A two-dimensional donor with Rashba and Dresselhaus couplings, in a Zeeman field

In effective atomic units, H = ½p² + 2.5σ_xp_y − ½σ_yp_x − 0.1σ_z − 1/r, with Pauli matrices σ. The Rashba and Dresselhaus constants are 1.5 and 1, with x along [110]. Enclose E, the lowest level with J_z = L_z + σ_z/2 ≡ −1/2 mod 2, in the 2D continuum.

Bounds, including intermediate ones, are rounded outwards (lower ones down, upper ones up). Gaps and percentages come from the printed numbers.

Without the attraction, H₀ has the lowest band ½p² − √((2.5p_y)² + (½p_x)² + 0.1²). At its minimum the spin makes an angle with the field whose cosine is 0.016, and the energy is E₀ = −2.5²/2 − 0.1²/12.5 = −3.1258.

Absorbing the coupling into a matrix gauge field costs at most (0.25 + 6.25)/2, so the diamagnetic inequality gives E ≥ −2 − 3.25 − 0.1 = −5.35. Giving 0.22p² to the attraction puts its lowest level in this sector, n = 1/2, at −2/0.44. Then the band of H₀ − 0.22p² starts at −2.5²/1.12 − 0.56·0.1²/12.5 ≥ −5.581. Together, E ≥ −10.127. From above, the trial function e^(−λr) with n, m, spin = 1/2, 0, ↓ has ⟨H⟩ = 0.5λ² − 2λ + 0.1, and λ = 2 gives E ≤ −1.9.

To prove E ≥ ε, show that H − ε has no negative eigenvalue. For a share t of the kinetic energy, write H − ε = [t(p² + λ²)/2 − 1/r] + W. The bracket is diagonal in the Sturmians, which are Coulomb functions with the common exponent λ and ⟨1/r⟩ = 1. Its entries are tλn − 1, with n = radial nodes + |m| + ½, so only the first few are negative. If W ≥ 0, then W ≥ WP(PWP)⁻¹PW for any projector P (Aronszajn), and with P on a few Sturmians that leaves a finite matrix. For one function φ, with w = ⟨s, Wφ⟩ on each Sturmian s, the determinant changes sign, so that one negative eigenvalue is lifted, if ⟨φ, Wφ⟩ + Σw²/(tλn − 1) < 0. Sturmians left out of a table have w = 0.

Take t = 0.32, λ = 3.5 and ε = −6.6. Then the band of H₀ − 0.16p² starts at −2.5²/1.36 − 0.68·0.1²/12.5 ≥ −4.59614. That is at least ε + tλ²/2 = −4.64, so W ≥ 0. For the single Sturmian φ with n, m, spin = 1/2, 0, ↓,
  Wφ = [1.19/r + 0.475 + 2.5σ_xp_y − ½σ_yp_x − 0.1σ_z]φ.
The table has each operator's element between s and φ at λ = 1. By scaling, w is their sum with the weights 0.475/3.5 ≈ 0.135714, 2.5, −0.5 and −0.1/3.5 ≈ −0.0285714, plus 1.19 for s = φ.
s (n, m, spin) | overlap | σ_xp_y | σ_yp_x | σ_z | w | tλn − 1 | w²/(tλn − 1)
1/2, 0, ↓ | 1/2 | 0 | 0 | −1/2 | 1.2721 | −0.44 | −3.6778
3/2, 0, ↓ | −1/2 | 0 | 0 | 1/2 | −0.082143 | 0.68 | 0.00992
3/2, 1, ↑ | 0 | √2/4 | √2/4 | 0 | 0.70711 | 0.68 | 0.73530
3/2, −1, ↑ | 0 | −√2/4 | √2/4 | 0 | −1.0607 | 0.68 | 1.6545
The last column and ⟨φ, Wφ⟩ = 1.2721 add up to −0.0060 < 0. That lifts the bracket's only negative entry, so E ≥ −6.6.

A mixture φ = Σ c·s does better, at t = 0.28, λ = 3 and ε = −5.72. Then the band of H₀ − 0.14p² starts at −2.5²/1.44 − 0.72·0.1²/12.5 ≥ −4.34086. That covers ε + tλ²/2 = −4.46. With ⟨X⟩ for ⟨s, Xφ⟩ at λ = 3,
  w = ⟨s, Wφ⟩ = 2.16·n·c + 1.22⟨1⟩ + 2.5⟨σ_xp_y⟩ − 0.5⟨σ_yp_x⟩ − 0.1⟨σ_z⟩.
s (n, m, spin) | c | ⟨1⟩ | ⟨σ_xp_y⟩ | ⟨σ_yp_x⟩ | ⟨σ_z⟩ | w | tλn − 1 | w²/(tλn − 1)
1/2, 0, ↓ | 20 | 3.1667 | −2.8284 | 0.70711 | −3.1667 | 18.355 | −0.58 | −580.87
3/2, 0, ↓ | 1 | −2.83333 | 0 | 0 | 2.83333 | −0.50000 | 0.26 | 0.962
3/2, 1, ↑ | −3 | −1.5000 | 7.0711 | 7.0711 | −1.5000 | 2.7422 | 0.26 | 28.922
3/2, −1, ↑ | 5 | 2.5000 | −7.0711 | 7.0711 | 2.5000 | −2.2133 | 0.26 | 18.841
5/2, 0, ↓ | 0 | −0.33333 | 2.8284 | −0.70711 | 0.33333 | 6.9846 | 1.1 | 44.350
5/2, 1, ↑ | 0 | 0.86603 | 0.61237 | 0.61237 | 0.86603 | 2.1947 | 1.1 | 4.3788
5/2, −1, ↑ | 0 | −1.4434 | −0.61237 | 0.61237 | −1.4434 | −3.4537 | 1.1 | 10.844
5/2, 2, ↓ | 0 | 0 | −2.5981 | 2.5981 | 0 | −7.7943 | 1.1 | 55.228
5/2, −2, ↓ | 0 | 0 | −4.3301 | −4.3301 | 0 | −8.6602 | 1.1 | 68.181
Here Σ cw = 347.3 and the last column sums to −349.2. Their total is negative, so E ≥ −5.72.

Now P takes all Sturmians with n ≤ N. The upper bound is Rayleigh–Ritz's in the same shells, with its own λ, and both are checked in interval arithmetic.
N | functions | λ | t | lower | upper | gap/binding | seconds, given λ
1/2 | 1 | 3.5 | 0.32 | −6.6 | −1.9 | 2.3 | 0.009
3/2 | 4 | 3.5 | 0.24 | −5.67 | −4.30 | 0.68 | 0.009
5/2 | 9 | 3.5 | 0.21 | −5.32 | −4.90 | 0.21 | 0.01
9/2 | 25 | 3 | 0.235 | −5.149 | −5.117 | 0.016 | 0.01
13/2 | 49 | 3 | 0.234 | −5.13665 | −5.1344 | 0.0011 | 0.02
19/2 | 100 | 3 | 0.234 | −5.135792 | −5.135754 | 1.9e-5 | 0.03
27/2 | 196 | 3 | 0.23 | −5.13577820 | −5.13577804 | 8.0e-8 | 0.04
The binding energy obeys 2.00997804 ≤ E₀ − E ≤ 2.00997820, and relative gaps use its lower end. The earlier lower bounds fall short of the best upper one by 11% (diamagnetic inequality), 248% (shared kinetic energy), 73% (one-function projection) and 29% (mixture).

Perturbation theory from −2 adds 0.1 at first order, and −3.25 (|m| = 1) at second order. Its total, −5.1500, is below the best lower bound by 0.71% of the binding energy.

Keeping only the lowest angular momenta, at N = 19/2 and the same λ, with t searched afresh:
max abs(m) | its weight in ψ at N = 27/2 (uncertified) | lower | upper
0 | 0.5117 | −6.7 | −1.9
1 | 0.3579 | −5.61 | −4.49
2 | 0.0958 | −5.27 | −4.98
3 | 0.0262 | −5.170 | −5.099
4 | 0.0063 | −5.1448 | −5.1265

The best Ritz function's moments (uncertified), with the first trial's in brackets, are ⟨1/r⟩ ≈ 4.01 (4.00), ⟨r⟩ ≈ 0.497 (0.500), ⟨σ_xp_y⟩ ≈ −2.50 (0), ⟨σ_yp_x⟩ ≈ 0.139 (0) and ⟨σ_z⟩ ≈ −0.228 (−1.00).

Varying the Zeeman field:
Zeeman field | E₀ | binding at least | at most
0 | −3.125 | 2.0345 | 2.0346
0.05 | −3.125 | 2.0222 | 2.0223
0.1 | −3.126 | 2.0099 | 2.0100
0.2 | −3.128 | 1.9856 | 1.9857
0.4 | −3.138 | 1.9378 | 1.9380

The sector's lowest level of H + gσ_z is concave in g, and its slope is the mean ⟨σ_z⟩. So the chords between lower bounds at ±g and E ≤ −5.13577804 enclose that mean.
g | lower at g | lower at −g | mean ≥ | ≤
0.03 | −5.14271292 | −5.12901069 | −0.2312 | −0.2255
0.003 | −5.13646415 | −5.13509391 | −0.22871 | −0.22804
0.0003 | −5.13584672 | −5.13570969 | −0.2290 | −0.2278